Two-electron density-matrix bounds for the H₇⁻ zigzag at 1 Å, (8e, 7o)

The 7 protons lie in order along a strip of equilateral triangles with the side 1 Å. H is the Coulomb Hamiltonian of 8 electrons in all 7 orbitals of STO-6G, taken as natural orbitals of the lowest ¹A₁. This finite model is defined by its integrals in double precision, and its lower bounds say nothing about the continuum.

Orbitals (C2v labels; main atomic weights):
1 (a₁): σ; H3/H5 1s 45%, H4 1s 26%
2 (b₂): σ; H1/H7 1s 44%, H2/H6 1s 40%
3 (a₁): mixed; H1/H7 1s 50%, H4 1s 34%
4 (a₁): mixed; H3/H5 1s 39%, H2/H6 1s 37%
5 (b₂): σ*; H2/H6 1s 59%, H1/H7 1s 35%
6 (b₂): σ*; H3/H5 1s 79%, H1/H7 1s 20%
7 (a₁): σ*; H4 1s 41%, H2/H6 1s 35%

The determinant Φ with occupations |2222000⟩ lies at −3.0374 hartree. E is H's lowest singlet eigenvalue, in millihartree (mEh) from there, and −E will be called the correlation energy. How closely does each positivity condition bound E, and what does it forbid?

Energy bounds are rounded outwards (lower ones down, upper ones up). The gaps and percentages that follow come from the printed numbers, and are rounded down where marked ≥.

⟨H⟩ is linear in the one- and two-electron density matrices (the moments), so its minimum under conditions that every state obeys is a lower bound, here certified in interval arithmetic. The minimizing moments are called the optimum. With annihilators a, occupations n = a†a and their total N, ⟨B†B⟩ ≥ 0 for any linear combination B of monomials aa (D), a†a† (Q) or a†a (G). For aaa (T1) or a†aa (T2), the three-electron terms cancel in ⟨B†B + BB†⟩ ≥ 0. The moments are spin-invariant, and obey the sum rules ⟨X(N − 8)⟩ = ⟨XS_z⟩ = 0 for X = 1 or a†a. So the 8 electrons form 10 singlet and 18 triplet pairs, and the 6 holes 6 and 9. The 353 distinct moments fill blocks of these sizes.
operators | A₁ | B₂
D, Q, spin 0 | 16 | 12
D, Q, spin 1 | 9 | 12
G, spin 0 | 25 | 24
G, spin 1 | 25 | 24
T1, spin 1/2 | 56 | 56
T1, spin 3/2 | 16 | 19
T2, spin 1/2 | 172 | 171
T2, spin 3/2 | 72 | 75

H couples Φ by V = 73 mEh to a function with occupations |2220200⟩ that lies Δ = 484 above it, so those two alone reach about Δ/2 − √(V² + Δ²/4) = −11. Full CI (254 ¹A₁ functions) gives a state Ψ with the leading weights |2222000⟩ 0.910, |2220200⟩ 0.019, |2211110⟩ 0.017, |2202200⟩ 0.010, |2121101⟩ 0.0098, |2220020⟩ 0.0056 and occupations 1.987, 1.976, 1.942, 1.911, 0.106, 0.050, 0.029. Ψ proves E ≤ −113.881 and is numerically exact, so a lower bound's gap to that is its own slack. Among cheaper upper bounds, CISD (49 functions) gives −107.0, CISDT (130 functions) gives −109.7 and CISDTQ (218 functions) gives −113.829.

In the ladder, Pauli caps each spin orbital at one electron. An eigenvalue is the least value of a condition's mean square over B with coefficients of norm 1, and the last column has those below −10⁻⁵ of the next two conditions, at each optimum.
conditions | E ≥ | gap | gap over −E | seconds | eigenvalues
D | −5184 | 5070.119 | 4452% | 0.04 | Q −2.9, G −12
D+Pauli | −3196 | 3082.119 | 2706% | 0.04 | Q −1.0, G −5.8
DQ | −365 | 251.119 | 221% | 0.04 | G −0.66, T1 −0.23
DG | −162.0 | 48.119 | 42% | 0.07 | Q −0.054, T1 −0.050
DQG | −141.7 | 27.819 | 24% | 0.08 | T1 −0.014, T2 −0.021
DQG+T1 | −122.94 | 9.059 | 8.0% | 0.2 | T2 −0.0042
DQG+T2 | −114.675 | 0.794 | 0.70% | 1.2 | T1 −0.00004
DQG+T1+T2 | −114.674 | 0.793 | 0.70% | 1.2 | –

D alone lets orbital 2 [σ] hold 3.92 electrons, and Pauli closes 39% of the D gap.

The D+Pauli optimum violates Q, for example on orbitals 1 [σ] and 5 [σ*]. For B = a†₁↑a†₅↑, B†B = (1−n₁↑)(1−n₅↑) = 1 − n₁↑ − n₅↑ + n₁↑n₅↑ has the mean 0.004 in Ψ, but −0.826 in that optimum. In all, Q closes 92% of the D+Pauli gap. Imposing this inequality alone gives E ≥ −3088, or 3.8% of the gain from Q. All of Q on these 2 orbitals gives E ≥ −3054, or 5.0% of that gain.

The DQ optimum violates G, for example on orbitals 3, 4 [mixed] and 5, 6 [σ*]. Take B₁ = a†₅↑a₃↑, B₂ = a†₄↑a₆↑ and B₃ = a†₄↓a₆↓.
rounded mean of | Ψ | DQ
B₁†B₁ = n₃↑(1−n₅↑) = n₃↑ − n₃↑n₅↑ | 0.938 | 0.755
B₂†B₂ = (1−n₄↑)n₆↑ = n₆↑ − n₄↑n₆↑ | 0.016 | 0.080
B₃†B₃ = (1−n₄↓)n₆↓ = n₆↓ − n₄↓n₆↓ | 0.016 | 0.080
B₁†B₂ = a†₃↑a₅↑a†₄↑a₆↑ = a†₃↑a†₄↑a₆↑a₅↑ | 0.041 | 0.234
B₁†B₃ = a†₃↑a₅↑a†₄↓a₆↓ = a†₃↑a†₄↓a₆↓a₅↑ | 0.074 | 0.267
B₂†B₃ = a†₆↑a₄↑a†₄↓a₆↓ = −a†₄↓a†₆↑a₆↓a₄↑ | 0.006 | 0.000
For B = B₁ − 2B₂ − 2B₃, the last column gives ⟨B†B⟩ = 0.755 + 4×0.080 + 4×0.080 − 4×0.234 − 4×0.267 + 8×0.000 = −0.609, against 0.654 in Ψ. In all, G closes 89% of the DQ gap. Imposing this 3×3 block alone gives E ≥ −361, or 1.8% of the gain from G. All of G on these 4 orbitals gives E ≥ −309.4, or 25% of that gain.

The DG optimum violates Q, for example on orbitals 3, 4 [mixed] and 5 [σ*]. Take B₁ = a†₅↑a†₅↓, B₂ = a†₄↑a†₄↓ and B₃ = a†₃↑a†₃↓.
rounded mean of | Ψ | DG
B₁†B₁ = (1−n₅↑)(1−n₅↓) = 1 − n₅↑ − n₅↓ + n₅↑n₅↓ | 0.930 | 0.906
B₂†B₂ = (1−n₄↑)(1−n₄↓) = 1 − n₄↑ − n₄↓ + n₄↑n₄↓ | 0.027 | 0.032
B₃†B₃ = (1−n₃↑)(1−n₃↓) = 1 − n₃↑ − n₃↓ + n₃↑n₃↓ | 0.017 | 0.013
B₁†B₂ = a₅↓a₅↑a†₄↑a†₄↓ = a†₄↑a†₄↓a₅↓a₅↑ | −0.134 | −0.149
B₁†B₃ = a₅↓a₅↑a†₃↑a†₃↓ = a†₃↑a†₃↓a₅↓a₅↑ | −0.098 | −0.131
B₂†B₃ = a₄↓a₄↑a†₃↑a†₃↓ = a†₃↑a†₃↓a₄↓a₄↑ | 0.017 | −0.004
For B = B₁ + 2B₂ + 3B₃, the last column gives ⟨B†B⟩ = 0.906 + 4×0.032 + 9×0.013 − 4×0.149 − 6×0.131 − 12×0.004 = −0.279, against 0.271 in Ψ. In all, Q closes 42% of the DG gap. Imposing this 3×3 block alone gives E ≥ −161.6, or 2.0% of the gain from Q. All of Q on these 3 orbitals gives E ≥ −161.6, or 2.0% of that gain.

The DQG optimum violates T1, for example on orbitals 3 [mixed] and 5, 7 [σ*]. For B = a₇↑a₅↑a₃↑ (braces are anticommutators), {B†, B} = n₃↑n₅↑n₇↑ + (1−n₃↑)(1−n₅↑)(1−n₇↑) = 1 − n₃↑ − n₅↑ − n₇↑ + n₃↑n₅↑ + n₃↑n₇↑ + n₅↑n₇↑ has the mean 0.004 in Ψ, but −0.002 in that optimum. In all, T1 closes 67% of the DQG gap. Imposing this inequality alone gains next to nothing. All of T1 on these 3 orbitals gains next to nothing.

The DQG optimum violates T2, for example on orbitals 3 [mixed] and 5, 6 [σ*]. Take B₁ = a†₃↓a₅↑a₃↑ and B₂ = a†₆↓a₆↑a₅↑.
rounded mean of | Ψ | DQG
{B₁†, B₁} = n₃↑(1−n₃↓)n₅↑ + (1−n₃↑)n₃↓(1−n₅↑) = n₃↓ − n₃↑n₃↓ + n₃↑n₅↑ − n₃↓n₅↑ | 0.0056 | 0.0048
{B₂†, B₂} = n₅↑n₆↑(1−n₆↓) + (1−n₅↑)(1−n₆↑)n₆↓ | 0.0053 | 0.0009
{B₁†, B₂} = −[n₅↑ + (1−n₅↑)]a†₃↑a†₆↓a₆↑a₃↓ = −a†₃↑a†₆↓a₆↑a₃↓ | −0.0032 | −0.0062
In the last column the cross term's size exceeds the Cauchy–Schwarz limit √(0.0048×0.0009) = 0.0021. For B = B₁ + B₂, ⟨B†B + BB†⟩ = 0.0048 + 0.0009 − 2×0.0062 = −0.0067, against 0.0045 in Ψ. In all, T2 closes 97% of the DQG gap. Imposing this 2×2 block alone gives E ≥ −141.4, or 1.1% of the gain from T2. All of T2 on these 3 orbitals gives E ≥ −141.1, or 2.2% of that gain.

The DQG+T1 optimum violates T2, for example on orbitals 1 [σ], 3, 4 [mixed] and 6 [σ*]. Take B₁ = a†₄↓a₄↑a₃↑, B₂ = a†₃↓a₄↑a₃↑, B₃ = a†₆↓a₆↑a₄↑ and B₄ = a†₁↓a₄↑a₁↑.
rounded mean of | Ψ | DQG+T1
{B₁†, B₁} = n₃↑n₄↑(1−n₄↓) + (1−n₃↑)(1−n₄↑)n₄↓ = n₄↓ + n₃↑n₄↑ − n₃↑n₄↓ − n₄↑n₄↓ | 0.012089 | 0.011446
{B₂†, B₂} = n₃↑(1−n₃↓)n₄↑ + (1−n₃↑)n₃↓(1−n₄↑) | 0.006793 | 0.006713
{B₃†, B₃} = n₄↑n₆↑(1−n₆↓) + (1−n₄↑)(1−n₆↑)n₆↓ | 0.005499 | 0.004980
{B₄†, B₄} = n₁↑(1−n₁↓)n₄↑ + (1−n₁↑)n₁↓(1−n₄↑) | 0.001829 | 0.001110
{B₁†, B₂} = −[n₃↑n₄↑ − (1−n₃↑)(1−n₄↑)]a†₃↓a₄↓ = (1 − n₃↑ − n₄↑)a†₃↓a₄↓ | −0.000076 | −0.000101
{B₁†, B₃} = −[n₄↑ + (1−n₄↑)]a†₃↑a†₆↓a₆↑a₄↓ = −a†₃↑a†₆↓a₆↑a₄↓ | 0.002042 | 0.002334
{B₁†, B₄} = [n₄↑ + (1−n₄↑)]a†₁↓a†₃↑a₄↓a₁↑ = a†₁↓a†₃↑a₄↓a₁↑ | 0.001201 | 0.001565
{B₂†, B₃} = −[n₄↑ + (1−n₄↑)]a†₃↑a†₆↓a₆↑a₃↓ = −a†₃↑a†₆↓a₆↑a₃↓ | −0.003212 | −0.004226
{B₂†, B₄} = [n₄↑ + (1−n₄↑)]a†₁↓a†₃↑a₃↓a₁↑ = a†₁↓a†₃↑a₃↓a₁↑ | −0.001116 | −0.001371
{B₃†, B₄} = −[n₄↑ + (1−n₄↑)]a†₁↓a†₆↑a₆↓a₁↑ = −a†₁↓a†₆↑a₆↓a₁↑ | 0.000223 | 0.000080
For B = 3B₁ − 7B₂ − 7B₃ − 12B₄, the last column gives ⟨B†B + BB†⟩ = 9×0.011446 + 49×0.006713 + 49×0.004980 + 144×0.001110 + 42×0.000101 − 42×0.002334 − 72×0.001565 − 98×0.004226 − 168×0.001371 + 168×0.000080 = −0.001691, against 0.340641 in Ψ. In all, T2 closes 91% of the DQG+T1 gap. Imposing this 4×4 block alone gains next to nothing. All of T2 on these 4 orbitals gives E ≥ −122.86, or 1.0% of the gain from T2.

The optima's moments, here and above, are uncertified. In this selection, n with no arrow counts both spins, and S is an orbital's spin.
rounded mean of | Ψ | DQG+T1+T2 | DQG+T1 | DQG | DQ
n₁ | 1.987 | 1.987 | 1.986 | 1.979 | 1.942
n₂ | 1.976 | 1.975 | 1.974 | 1.964 | 1.830
n₃ | 1.942 | 1.940 | 1.934 | 1.927 | 1.700
n₄ | 1.911 | 1.910 | 1.894 | 1.892 | 1.669
n₅ | 0.106 | 0.108 | 0.124 | 0.138 | 0.476
n₆ | 0.050 | 0.051 | 0.055 | 0.059 | 0.220
n₇ | 0.029 | 0.030 | 0.034 | 0.041 | 0.164
a†₅↑a†₅↓a₄↓a₄↑ | −0.134 | −0.135 | −0.136 | −0.141 | −0.030
a†₅↑a†₅↓a₃↓a₃↑ | −0.098 | −0.099 | −0.103 | −0.100 | −0.223
a†₆↑a†₆↓a₄↓a₄↑ | −0.075 | −0.076 | −0.078 | −0.088 | −0.180
S₅·S₆ | −0.010 | −0.010 | −0.010 | −0.010 | −0.048
S₄·S₆ | −0.010 | −0.010 | −0.009 | −0.010 | 0.000

So −114.674 ≤ E ≤ −113.881. CISD provably holds at least 107.0/141.7 ≥ 75.5% of the correlation energy by DQG, and 107.0/114.674 ≥ 93.3% by DQG+T1+T2.